A moment bootstrap for the attractive Hubbard model on the chain of edge-sharing hexagons at n = 1

Spin-½ electrons move on an infinite one-dimensional lattice with sites A, B, C and D in each cell. Each cell's bonds, with the far end's cell offset in brackets, are of two types:
  α (legs): A–B, C–D, B–A(1), D–C(1), with t = 1
  β (rungs): A–C, with t = 1.5
Coordination numbers are 3 for A and C, and 2 for B and D.

  H = −Σ_bonds t T_ij + Σ_sites (U/2) q_i²,

with T_ij = Σ_σ (c†_iσ c_jσ + h.c.) and q_i = n_i − 1. Here U = −6. There is n = 1 electron per site, and e is the ground-state energy per site. Which families of operators raise the lower bound on e most?

Bounds on e are rounded outwards (lower ones down, upper ones up). Gaps and percentages come from the rounded bounds.

For any operators O_a, the matrix ⟨O_a† O_b⟩ is positive semidefinite. The expectation values (moments) of a ground state averaged over the symmetries of H, particle–hole included, obey this. So the least energy of all symmetric moments that do, and that have the given density, is a lower bound, which a sum of squares certifies. Sites are named by position, so B1 is site B of cell 1. The equations of motion
  [c↑(A1), H] = −[c↑(B0) + c↑(B1)] − 6(n↓(A1) − ½) c↑(A1) − 1.5 c↑(C1),
  [c↑(B0), H] = −[c↑(A0) + c↑(A1)] − 6(n↓(B0) − ½) c↑(B0)
suggest which O to try.

Positive density matrices on single bonds, kept throughout, give e ≥ −4.6325. At that optimum the amplitudes g = ⟨c†_i↑ c_j↑⟩ around site A have Σg² = 3 × 0.439² ≈ 0.578, above Pauli's limit ⟨n↑⟩(1 − ⟨n↑⟩) = 0.500 × 0.500 ≈ 0.250. Operators are taken from windows: those of radius 0 to 6, counted in bonds, around the site B0 hold 1, 3, 7, 12, 16, 20 and 24 sites. Taking as O every c_i and c†_i in the largest window gives −4.2750. That optimum has Σg² = 3 × 0.27777² ≈ 0.231. The site is empty, spin up, spin down or doubly occupied with probabilities 0.458, 0.042, 0.042 and 0.458, for which Cauchy–Schwarz allows 0.042(√0.458 + √0.458)² ≈ 0.077, so no state has these moments. Adding b_iσ = (2n_i,−σ − 1)c_iσ gives −3.7427. With windows of radius 0, 1, 2, 3, 5 and 6 this bound is −4.6325, −4.1615, −3.7785, −3.7436, −3.7427 and −3.7427.

Upper bounds come from trial states. Uncorrelated sites, filled at random so as to minimize just the on-site terms, have energy −3. A Hartree–Fock state (densities that differ by up to 1.79 on equivalent sites) gives e ≤ −3.4926. Matrix-product states of bond dimension 16, 40 and 100 give e ≤ −3.5835, −3.5930 and −3.5944. A gap is the distance from a lower bound to −3.5944, relative to the energy −3 + 3.5944 = 0.5944 gained over the uncorrelated sites.

Each round now tries every remaining family and keeps the best. One-site operators fill the window of radius 4, and the others that of radius 3, which has 12 bonds. Here a pair i, j is a bond; a triple i, j, k is any three connected sites; l is two bonds from i; S is the spin. Adjoints and all spin components are included. The 4-site ρ is the density matrix of the sites A0 B0 C0 D0. A ground state also has ⟨[H, O]⟩ = 0, which is tried for number-conserving O of low degree whose equation needs no new moments. Trials above a size limit were skipped. Each entry is the rise of the rounded lower bound, in percent of the distance 0.1483 from −3.7427 to the upper bound, and 0 stands for anything under 0.05.
family | new moments at first | round 1 | round 2 | round 3 | round 4 | round 5 | round 6
{n_i, n_i², S_i, c†_i c_j} | 164 | 0 | 0 | 0 | 0.3 | 0 | 0
{c_i c_i, c_i c_j} | 59 | 0 | 0 | 0 | 0 | 0.1 | 0
q_i c_j | 110 | 18.8 | 9.2 | 2.0 | kept | kept | kept
S_i c_j | 138 | 30.4 | kept | kept | kept | kept | kept
c†_i c_j c_j | 109 | 14.3 | 4.6 | 1.6 | 17.3 | kept | kept
S_i S_j | 54 | 0 | 0 | 0 | 0 | 0 | 0
{c†_i b_j, b†_i b_j} | 302 | 0 | 0 | 0 | 0 | 0 | 0
S_i b_j | 138 | 24.1 | 18.9 | kept | kept | kept | kept
c†_i c_j c_k | 852 | 7.5 | 17.4 | not tried | not tried | not tried | not tried
q_i q_j c_k | 400 | 0 | 0 | 0 | 2.1 | 0.5 | not tried
q_i c_l | 195 | 9.1 | 5.8 | 1.9 | 5.1 | 2.2 | 1.1
4-site ρ | 264 | 0 | 3.8 | 1.1 | 1.1 | 2.8 | kept
⟨[H, O]⟩ = 0 | 0 | 0 | 2.1 | 0.6 | 0.3 | 1.1 | 1.0
Once q_i c_j is in, the gain from c†_i c_j c_j grows from 1.6% to 17.3%. Once S_i c_j is in, the gain from c†_i c_j c_k grows from 7.5% to 17.4%. Most of what c†_i c_j c_j offered in round 1 is also supplied by S_i c_j.

In the ladder each row adds to those above it. The last columns are some uncertified means at one optimum. Sums and limits use their unrounded values.
added | moments | largest matrix | seconds for this solve alone | lower bound | gap | q_i² on A and C | q_i² on B and D | T_ij on α | T_ij on β | S_i·S_j on α | Σg² | its Cauchy–Schwarz limit
bonds only | 14 | 4 | <0.1 | −4.6325 | 175% | 0.739 | 0.739 | 1.756 | 1.756 | −0.195 | 0.578 | 0.193
c_i | 30 | 24 | <0.1 | −4.2750 | 115% | 0.916 | 0.916 | 1.111 | 1.111 | −0.063 | 0.231 | 0.077
b_i | 69 | 48 | <0.1 | −3.7427 | 25% | 0.814 | 0.901 | 0.783 | 1.030 | −0.056 | 0.143 | 0.151
S_i c_j | 207 | 72 | <0.1 | −3.6976 | 17% | 0.791 | 0.898 | 0.767 | 1.060 | −0.030 | 0.144 | 0.165
S_i b_j | 431 | 96 | 0.3 | −3.6696 | 13% | 0.785 | 0.894 | 0.763 | 1.034 | −0.035 | 0.140 | 0.169
q_i c_j | 631 | 120 | 0.5 | −3.6666 | 12% | 0.789 | 0.891 | 0.763 | 1.023 | −0.036 | 0.138 | 0.167
c†_i c_j c_j | 876 | 144 | 0.8 | −3.6410 | 7.8% | 0.802 | 0.882 | 0.748 | 0.981 | −0.037 | 0.130 | 0.159
4-site ρ | 1084 | 144 | 1 | −3.6368 | 7.1% | 0.801 | 0.881 | 0.750 | 0.971 | −0.037 | 0.129 | 0.159
q_i c_l | 1539 | 180 | 4 | −3.6352 | 6.9% | 0.802 | 0.882 | 0.745 | 0.972 | −0.037 | 0.128 | 0.159
A spin with three neighbours has Σ_j S_i·S_j ≥ −1.25. In the row 'c_i', site A holds a spin with probability 0.084, which allows −0.105, yet the sum is −0.190. The later rows respect this to 0.01 at that site.

From the bound −3.6352 after round 6, leaving out c_i costs 0.0708; b_i costs 0.0546; c†_i c_j c_j costs 0.0223; q_i c_j costs 0.0211; S_i c_j costs 0.0098; S_i b_j costs 0.0029; 4-site ρ costs 0.0026; q_i c_l costs 0.0016.

The gap 0.0408 of the best bound splits among the terms of H by the difference of their uncertified means:
term | coefficient per site | mean in the bound | in the best trial state | part of the gap
q_i² on A and C | −1.5 | 0.8016 | 0.7971 | 0.007
q_i² on B and D | −1.5 | 0.8820 | 0.8894 | −0.011
T_ij on α bonds | −1 | 0.7451 | 0.6783 | 0.067
T_ij on β bonds | −0.375 | 0.9720 | 1.0305 | −0.022

Result: −3.6352 ≤ e ≤ −3.5944, a gap of 6.9%. The best mean-field energy found, −3.4926, is too high by 0.1018 to 0.1426.